Frustrating spins 1/2 on a 12-site fragment of the simple cubic lattice

All 12 sites have spin s = 1/2. H = Σ J Sᵢ·Sⱼ over 16 bonds:
J = 1 on 2–8, 3–9, 5–8, 6–9, 7–8, 8–11, 9–10, 9–12
J = −1 on 1–2, 3–4, 11–12
J = x on 1–7, 2–3, 4–10, 5–6, 8–9
As x rises from 0, bound the first point x* at which the ground state's total spin changes.

Bounds are rounded outwards (lower ones down, upper ones up), and the intercepts and slopes of the states' lines are rounded up. Percentages come from the printed bounds.

Write H = A + xB. For x ≤ 0, Lieb–Mattis applies to the sublattices {1…7,10,11,12} and {8,9}, of spins 10×1/2 = 5 and 2×1/2 = 1, so S = 4. Let E be the lowest energy with S = 4, and F that of the other 6 sectors. Certified diagonalization (<0.1 s) gives, at x = 0:
S | multiplets | energy ≥ | slope ⟨B⟩ ≤
0 | 132 | −3.388 | −0.288
1 | 297 | −3.466 | −0.220
2 | 275 | −3.543 | 0.052
3 | 154 | −3.614 | 0.468
4 | 54 | −3.680 | 0.990
5 | 11 | −1.233 | 1.231
6 | 1 | 1.249 | 1.251

Split B into solvable pieces:
  S₁·S₇ ≥ −(1/2)×(1/2 + 1) = −0.75; likewise S₄·S₁₀
  S₂·S₃ ≥ −(1/2)×(1/2 + 1) = −0.75
  S₅·S₆ ≥ −(1/2)×(1/2 + 1) = −0.75
  S₈·S₉ ≥ −(1/2)×(1/2 + 1) = −0.75
So B ≥ −2×0.75 − 0.75 − 0.75 − 0.75 = −3.75. By Weyl, F ≥ −3.614 − 3.75x while E's state at x = 0 gives E ≤ −3.679 + 0.99x, so x* ≥ 0.065/4.74 ≥ 0.0137.

E and F are concave, so they lie above their chords and below their states' lines ⟨A⟩ + x⟨B⟩. The spin holds while one of E's lines is under F's chords, and has changed once one of F's lines is under E's chords. A coarse scan first finds the spin changed at x = 0.5, so start there.
x = 0.5: E ≥ −3.227 with line −3.626 + 0.801x, and F ≥ −3.947 (S = 0) with line −2.774 − 2.345x.
  −3.679 + 0.99x minus F's chord is −0.065 at 0 and 0.763 at 0.5, so x* ≥ 0.5×0.065/0.828 ≥ 0.039.
  S = 3's line from x = 0, −3.613 + 0.468x, minus E's chord is 0.067 at 0 and −0.152 at 0.5, so x* ≤ 0.5×0.067/0.219 ≤ 0.16.
x = 0.1: E ≥ −3.583 with line −3.678 + 0.962x, and F ≥ −3.573 (S = 3) with line −3.608 + 0.364x.
  [0, 0.1] is safe: at worst, at 0.1, −3.581 < −3.573.
  −3.678 + 0.962x minus F's chord is −0.0088 at 0.1 and 0.75 at 0.5, so x* ≥ 0.1 + 0.4×0.0088/0.7588 ≥ 0.104.
  −3.608 + 0.364x minus E's chord is 0.0114 at 0.1 and −0.199 at 0.5, so x* ≤ 0.1 + 0.4×0.0114/0.2104 ≤ 0.122.
x = 0.13: E ≥ −3.5535 with line −3.6772 + 0.9528x, and F ≥ −3.5618 (S = 3) with line −3.6048 + 0.3319x.
  −3.6772 + 0.9528x minus F's chord is −0.00892 at 0.1 and 0.008464 at 0.13, so x* ≥ 0.1 + 0.03×0.00892/0.017384 ≥ 0.1153.
  −3.6048 + 0.3319x minus E's chord is 0.01139 at 0.1 and −0.008153 at 0.13, so x* ≤ 0.1 + 0.03×0.01139/0.019543 ≤ 0.1175.
x = 0.116: E ≥ −3.5669 with line −3.6778 + 0.9571x, and F ≥ −3.5665 (S = 3) with line −3.6067 + 0.3469x.
  [0.1, 0.116] is safe: at worst, at 0.116, −3.5667 < −3.5665.
  −3.6778 + 0.9571x minus F's chord is −0.0002764 at 0.116 and 0.008423 at 0.13, so x* ≥ 0.116 + 0.014×0.0002764/0.0086994 ≥ 0.1164.
  −3.6067 + 0.3469x minus E's chord is 0.0004404 at 0.116 and −0.008103 at 0.13, so x* ≤ 0.116 + 0.014×0.0004404/0.0085434 ≤ 0.1168.

So 0.1164 ≤ x* ≤ 0.1168. The width is 0.34% of the lower end, and Weyl's bound reached 12% of that end. To first order in x, S = 3 would cross at (−3.614 + 3.68)/(0.99 − 0.468) ≈ 0.126. Classical spins start to cant near 0.0950. Further diagonalization finds a ground state with S = 3 at x = 0.117; S = 0 at x = 0.5 and 1; S = 1 at x = 1.5, 2, 3, 5 and 10.